Bounds on the spin states of a ligand-bridged ring of three spin-1/2 ions, with a hole

The cluster has six orbitals and eight electrons, with model parameters in eV:
- ions A, B and C: orbital d₁ at ε = −2; U = 6
- ligands L, M and P: orbital p at ε = 0; no interaction
Each atom has Σ εᵢnᵢ + U Σ nᵢ↑nᵢ↓. The hopping −t Σσ (c†ᵢσ cⱼσ + h.c.) has t = 0.6 for A(d₁)–L(p), B(d₁)–L(p), B(d₁)–M(p), C(d₁)–M(p), C(d₁)–P(p) and A(d₁)–P(p); t = −0.3 for L(p)–M(p), M(p)–P(p) and P(p)–L(p).

E(S) is this finite model's lowest energy with total spin S, measured from −6 eV, the rounded minimum without hopping. Which spin is lowest, and how much of the Hilbert space does a proof need?

Bounds are rounded outwards (lower ones down, upper ones up, after a tiny safety margin that can shift even round values). Unless stated otherwise, differences and percentages come from the printed numbers.

Write n(s) for an atom with n electrons and spin s. The atomic multiplets used below are
- A, B and C: 0(0) at 0; 1(1/2) at −2; 2(0) at 2
- L, M and P: 0 for any filling

Sort the states of spin S into classes by the multiplet on each atom, merging classes that differ by a symmetry of the bond pattern. If a state's parts have lengths xₖ, then ⟨H⟩ ≥ Σ fₖxₖ² − 2Σ τₖₗxₖxₗ, where fₖ is class k's atomic energy and τₖₗ, for l < k, is the norm of the hopping between two classes. So this comparison matrix's lowest eigenvalue bounds E(S) from below. The matrix has 20 classes for S = 0, 16 classes for S = 1 and four classes for S = 2, of which the table lists the main ones. Hopping within a class lowers f by the amount shown.

class | A L B M C P | f | τ to earlier rows, S = 0 | τ to earlier rows, S = 1 | τ to earlier rows, S = 2 | x² at the bound, S = 1 | true weight
1 | 1(1/2) 2(0) 1(1/2) 2(0) 1(1/2) 1(1/2) | 0 | 0.600 within | 0.600 within | 0.600 within | 0.706 | 0.738
2 | 1(1/2) 2(0) 1(1/2) 2(0) 0(0) 2(0) | 2 | 1.34 to 1 | 1.47 to 1 | no such state | 0.118 | 0.130
3 | 2(0) 1(1/2) 1(1/2) 2(0) 1(1/2) 1(1/2) | 4 | 1.20 to 1 | 1.20 to 1 | 1.04 to 1 | 0.056 | 0.042
4 | 2(0) 2(0) 1(1/2) 0(0) 1(1/2) 2(0) | 4 | – | – | no such state | 0.001 | 0.0001
5 | 2(0) 2(0) 1(1/2) 1(1/2) 1(1/2) 1(1/2) | 4 | 0.849 to 1, 0.424 to 3, 0.600 to 4, 0.300 within | 0.849 to 1, 0.424 to 3, 0.600 to 4, 0.300 within | 0.849 to 1, 0.424 to 3, 0.300 within | 0.049 | 0.035
6 | 2(0) 2(0) 1(1/2) 2(0) 1(1/2) 0(0) | 4 | 1.04 to 1, 0.600 to 3, 0.424 to 5 | 1.04 to 1, 0.600 to 3, 0.424 to 5 | no such state | 0.043 | 0.039
7 | 2(0) 2(0) 0(0) 2(0) 1(1/2) 1(1/2) | 6 | 0.849 to 2, 1.20 to 3, 0.849 to 5 | 0.849 to 2, 0.849 to 3, 0.849 to 5 | no such state | 0.008 | 0.006
8 | 2(0) 2(0) 1(1/2) 1(1/2) 0(0) 2(0) | 6 | 0.849 to 4, 0.849 to 5, 0.300 to 7 | 0.849 to 4, 0.849 to 5, 0.300 to 7 | no such state | 0.001 | 0.00002
9 | 2(0) 2(0) 1(1/2) 2(0) 0(0) 1(1/2) | 6 | 0.849 to 2, 0.849 to 5, 0.600 to 6, 0.300 to 7, 0.300 to 8 | 0.849 to 2, 0.849 to 5, 0.600 to 6, 0.300 to 7, 0.300 to 8 | no such state | 0.007 | 0.006
10 | 2(0) 1(1/2) 2(0) 1(1/2) 1(1/2) 1(1/2) | 8 | 1.20 to 3, 0.849 to 5 | 1.20 to 3, 0.849 to 5 | 1.04 to 3, 0.849 to 5 | 0.004 | 0.001
11 | 2(0) 2(0) 1(1/2) 0(0) 2(0) 1(1/2) | 8 | 0.849 to 4, 0.849 to 5, 0.600 to 6, 0.600 to 10 | 0.849 to 4, 0.849 to 5, 0.600 to 6, 0.600 to 10 | no such state | 0.002 | 0.0008
12 | 2(0) 2(0) 1(1/2) 1(1/2) 2(0) 0(0) | 8 | 1.20 to 3, 0.849 to 5, 0.600 to 6, 0.520 to 10, 0.300 to 11, 0.300 within | 0.849 to 3, 0.849 to 5, 0.600 to 6, 0.520 to 10, 0.300 to 11, 0.300 within | no such state | 0.003 | 0.001
13 | 2(0) 2(0) 2(0) 1(1/2) 1(1/2) 0(0) | 8 | 0.849 to 5, 0.600 to 6, 0.520 to 10, 0.300 to 11, 0.300 within | 0.849 to 5, 0.600 to 6, 0.520 to 10, 0.300 to 11, 0.300 within | no such state | 0.001 | 0.0009
14 | 2(0) 2(0) 0(0) 1(1/2) 2(0) 1(1/2) | 10 | 0.600 to 7, 0.600 to 8, 0.600 to 9, 1.04 to 10, 0.600 to 11, 0.300 within | 0.600 to 7, 0.600 to 8, 0.600 to 9, 1.04 to 10, 0.600 to 11, 0.300 within | no such state | 0.0003 | 0.0001
the rest | … | … | … | … | … | 0.0002 | 0.0001

With their entries unrounded, the whole matrices' lowest eigenvalues are at least −1.983, −2.018 and −1.021. Next, keep all states below a cut in f. Alone they give an upper bound. Keeping their coupling to the rest, whose own block is replaced by floors from its comparison matrix, gives a lower bound. For S = 1 the cuts keep 9, 12, 48 and 93 of 105 states. The last row is a verified diagonalization, and the others took 0.4 s in all.

method | E(0) | E(1) | E(2)
classes by charge alone | ≥ −1.983 | ≥ −2.018 | ≥ −1.021
classes by multiplet | ≥ −1.983 | ≥ −2.018 | ≥ −1.021
cut at 1 eV | [−1.983, −0.599] | [−2.018, −0.599] | [−0.788, −0.599]
cut at 3 eV | [−1.927, −1.105] | [−2.018, −1.225] | [−0.788, −0.599]
cut at 6 eV | [−1.682, −1.556] | [−1.862, −1.729] | [−0.765, −0.761]
cut at 10 eV | [−1.652, −1.648] | [−1.845, −1.841] | [−0.765, −0.764]
all states | [−1.6511, −1.6510] | [−1.8445, −1.8444] | [−0.7644, −0.7643]

For S = 1 the multiplet bound misses the last row's upper end by 0.1736 eV, or 9.4% of |E(1)|, which measures the gain from hopping. Making the true state's couplings between classes all negative accounts for 1% of the unrounded slack; that part is interference around loops of classes. The ground state is a triplet, and the singlet is 193.3 to 193.5 meV higher. Given its upper bound, the rows down to the cut at 6 eV already exclude the other spins shown.

With every hopping scaled, the bound by multiplet and a numerical eigenvector give these brackets.

factor | E(0) | E(1) | E(2) | width/|E(1)|
0.25 | [−0.253, −0.228] | [−0.262, −0.248] | [−0.178, −0.161] | 5.6%
0.5 | [−0.686, −0.600] | [−0.714, −0.667] | [−0.411, −0.343] | 7.0%
1.5 | [−3.738, −2.968] | [−3.696, −3.293] | [−1.790, −1.250] | 12%
2 | [−5.817, −4.461] | [−5.626, −4.903] | [−2.671, −1.788] | 15%